Casimir bounds for spins 1 on a polyhedron of 6 triangles and 6 pentagons

All 14 sites have spin s = 1. H = Σ J Sᵢ·Sⱼ over 24 bonds:
J = 4 on 2–3, 2–4, 3–4, 11–12, 11–13, 12–13
J = 3 on 5–6, 5–10, 6–7, 7–8, 8–9, 9–10
J = 1 on 1–2, 1–3, 1–4, 2–9, 3–7, 4–5, 6–12, 8–13, 10–11, 11–14, 12–14, 13–14
Bound E₀, the lowest of its 4,782,969 energies, by splitting H into solvable pieces.

Bounds are rounded outwards (lower ones down, upper ones up). Gaps, the slack and its shares come from the printed numbers.

If H is a sum of pieces, E₀ is at least the sum of their lowest eigenvalues. S(A) sums the spins on the sites A, so S(A)² = Σ s(s+1) + 2Σ Sᵢ·Sⱼ. Two such spins of sizes a and b, coupled to c (written a ⊗ b → c), have S(A)·S(B) = [c(c+1) − a(a+1) − b(b+1)]/2. Images are under the 12 symmetries generated by (2 3)(6 10)(7 9)(11 12) and (1 14)(2 11 4 12 3 13)(5 6 7 8 9 10).

Minimizing each bond, E₀ ≥ −12×1×(1 + 1) − 6×4×1×(1 + 1) − 6×3×1×(1 + 1) = −108. That would need S₂·S(1,3,4,9) = −4×2 = −8, below its minimum −5.

A star is a site with some of its neighbours. A linear program shares the couplings among stars:
  S₂·S(1,3,4) ≥ −1×(3 + 1) = −4 [6 images]
  S₂·S(3,4,9) ≥ −1×(3 + 1) = −4 [6 images]
  1.5 S₅·S(6,10) ≥ −1.5×1×(2 + 1) = −4.5; likewise S₆·S(5,7), S₇·S(6,8), S₈·S(7,9), S₉·S(8,10) and S₁₀·S(5,9)
Pairs in several pieces get their full J: 4×1 = 4 on 2–3; 2×1.5 = 3 on 5–6 (and pairs equivalent by symmetry). So E₀ ≥ −6×4 − 6×4 − 6×4.5 = −75. No weights do better: ⟨Sᵢ·Sⱼ⟩ = −1 on 1–2, 1–3, 1–4, 2–9, 3–7, 4–5, 6–12, 8–13, 10–11, 11–14, 12–14, 13–14; −1.5 on 2–3, 2–4, 3–4, 5–6, 5–10, 6–7, 7–8, 8–9, 9–10, 11–12, 11–13, 12–13 obeys all such inequalities at this energy. But it makes S(1,2,3,4)² = 8 + 2×(−3×1 − 3×1.5) = −7, below its minimum 0.

Adding triangles and tetrahedra:
  0.5 S(1,2,3,4)² ≥ 0; likewise S(11,12,13,14)²
  S₅·S(4,6,10) ≥ −1×(3 + 1) = −4 [6 images]
  1.5 S(2,3,4)² ≥ 0; likewise S(11,12,13)²
  0.5 S₅·S(6,10) ≥ −0.5×1×(2 + 1) = −1.5; likewise S₆·S(5,7), S₇·S(6,8), S₈·S(7,9), S₉·S(8,10) and S₁₀·S(5,9)
Pairs in several pieces get their full J: 3 + 1 = 4 on 2–3; 2×1 + 2×0.5 = 3 on 5–6 (and pairs equivalent by symmetry). Subtract the squares' s(s+1) terms, 13×2 = 26. So E₀ ≥ −6×4 − 6×1.5 − 26 = −59. Bicliques such as S(1,2)·S(3,4) gain nothing.

S(A)², S(B)² and S(A)·S(B) commute, so mixed pieces are solvable too, bonded or not:
  −0.02 S(2,3,4)·S(5,6,12) + 0.03 S(2,3,4)² is least at 1 ⊗ 3 → 4: −0.02×3 + 0.03×2 = 0 [12 images]
  −0.01 S(2,9)·S(5,10,11,13) + 0.01 S(5,10,11,13)² is least at 2 ⊗ 1 → 3: −0.01×2 + 0.01×2 = 0 [12 images]
  −0.16 S(5,6)·S(3,4,11,12) + 0.15 S(5,6)² + 0.02 S(3,4,11,12)² is least at 0 ⊗ 0 → 0: −0.16×0 + 0.15×0 + 0.02×0 = 0 [6 images]
  0.19 S(1,5)·S(2,3,4) + 0.285 S(2,3,4)² is least at 2 ⊗ 1 → 1: 0.19×(−3) + 0.285×2 = 0 [6 images]
  0.43 S₁·S(2,3,4) + 0.905 S(2,3,4)² is least at 1 ⊗ 0 → 1: 0.43×0 + 0.905×0 = 0 [2 images]
  1.13 S₅·S(4,6,10) + 0.185 S(4,6,10)² is least at 1 ⊗ 3 → 2: 1.13×(−4) + 0.185×12 = −2.3 [6 images]
  0.21 S₅·S(6,10) − 0.175 S(6,10)² is least at 1 ⊗ 2 → 1: 0.21×(−3) − 0.175×6 = −1.68 [6 images]
Pairs in several pieces get their full J: 0.43 + 3×0.19 = 1 on 1–2; 1.81 + 3×0.57 + 6×0.06 + 2×0.04 + 2×0.02 = 4 on 2–3; 0.19 + 0.02 − 0.01 − 2×0.02 − 0.16 = 0 on 2–5; 2×0.02 − 2×0.02 = 0 on 2–6; 0.37 + 0.02 − 3×0.01 − 2×0.02 − 2×0.16 = 0 on 2–8; 1.13 + 0.19 + 2×0.02 − 2×0.02 − 2×0.16 = 1 on 2–9; 3×0.04 − 4×0.01 − 4×0.02 = 0 on 2–11; 2×0.04 − 4×0.02 = 0 on 2–12; 2×1.13 + 0.3 + 2×0.21 + 2×0.02 − 2×0.01 = 3 on 5–6; 0.37 − 2×0.01 − 0.35 = 0 on 5–7 (and pairs equivalent by symmetry). Subtract the squares' s(s+1) terms, 15.63×2 = 31.26. So E₀ ≥ −6×2.3 − 6×1.68 − 31.26 = −55.14.

Any state's mean energy bounds E₀ from above. A collinear state with 2, 3, 6, 8, 10, 11, 14 down frustrates 1–4, 2–3, 4–5, 10–11, 11–14, 12–13 and gives −4×4 − 6×3 − 8×1 + 4×1 + 2×4 = −30. In a coupled state Sᵢ acts as gᵢS(A) (projection theorem), with g = 1 at first. Joining A to B adds the energy K times the product S(A)·S(B), where K = Σ J gᵢgⱼ over the bonds between them:
  Align S(5,7) to 2: g = 1/2.
  Align S(8,10) to 2: g = 1/2.
  S₃ with S₄, 1 ⊗ 1 → 1: product (2 − 2 − 2)/2 = −1, K = 4, energy −4; g scales by 1/2 and 1/2.
  S₁₁ with S₁₂, 1 ⊗ 1 → 1: product (2 − 2 − 2)/2 = −1, K = 4, energy −4; g scales by 1/2 and 1/2.
  S₂ with S(3,4), 1 ⊗ 1 → 0: product (0 − 2 − 2)/2 = −2, K = 2×4×(1/2) = 4, energy −8.
  S₁ with S₁₄, 1 ⊗ 1 → 0: product (0 − 2 − 2)/2 = −2, K = 0, energy 0.
  S(11,12) with S₁₃, 1 ⊗ 1 → 0: product (0 − 2 − 2)/2 = −2, K = 2×4×(1/2) = 4, energy −8.
  S(8,10) with S₉, 2 ⊗ 1 → 1: product (2 − 6 − 2)/2 = −3, K = 2×3×(1/2) = 3, energy −9; g scales by (6 − 3)/2 = 3/2 and −1/2.
  S(5,7) with S(8,9,10), 2 ⊗ 1 → 1: product (2 − 6 − 2)/2 = −3, K = 2×3×(1/2)×(3/4) = 2.25, energy −6.75; g scales by (6 − 3)/2 = 3/2 and −1/2.
  S(5,7,8,9,10) with S₆, 1 ⊗ 1 → 0: product (0 − 2 − 2)/2 = −2, K = 2×3×(3/4) = 4.5, energy −9.
So E₀ ≤ −2×4 − 2×8 − 2×9 − 6.75 = −48.75, with S = 0.

method | certified E₀ | relative gap to −50.244
24 bonds | ≥ −108.000 | 115%
+ 98 stars | ≥ −75.000 | 49%
+ 10 triangles and tetrahedra | ≥ −59.000 | 17%
+ 6 bicliques | ≥ −59.000 | 17%
50 pieces as above | ≥ −55.140 | 9.7%
best mixed pieces found on pairs, ≤ 6 connected sites, stars or bicliques (0.1 s) | ≥ −54.929 | 9.3%
SDP, ⟨O†O⟩ ≥ 0 for O linear in the spins (15 moments, <0.1 s) | ≥ −63.845 | 27%
SDP, O quadratic (444 moments, 0.6 s) | ≥ −50.937 | 1.4%
collinear | ≤ −30.000 | 40%
coupled | ≤ −48.750 | 3.0%
matrix-product state (80 multiplets kept, S = 0, 2 s) | ≤ −50.244 | 0

Uncertified ⟨Sᵢ·Sⱼ⟩, averaged over images, in the matrix-product state (coupled state in brackets): −0.002 (0.000) on 1–2, −0.994 (−1.000) on 2–3, −0.131 (0.000) on 2–9, −1.422 (−1.375) on 5–6. The last split's slack, −50.244 + 55.14 = 4.896, divides among its pieces by how far their means in that state (from unrounded correlations) exceed their minima:
piece | mean | minimum | share with images
1.13 S₅·S(4,6,10) + 0.185 S(4,6,10)² | −1.917 | −2.3 | 47%
−0.16 S(5,6)·S(3,4,11,12) + 0.15 S(5,6)² + 0.02 S(3,4,11,12)² | 0.253 | 0 | 31%
0.21 S₅·S(6,10) − 0.175 S(6,10)² | −1.591 | −1.68 | 11%
−0.01 S(2,9)·S(5,10,11,13) + 0.01 S(5,10,11,13)² | 0.034 | 0 | 8%
0.19 S(1,5)·S(2,3,4) + 0.285 S(2,3,4)² | 0.010 | 0 | 1%
0.43 S₁·S(2,3,4) + 0.905 S(2,3,4)² | 0.030 | 0 | 1%
−0.02 S(2,3,4)·S(5,6,12) + 0.03 S(2,3,4)² | 0.001 | 0 | <0.5%
Rounding makes the shares total 99%.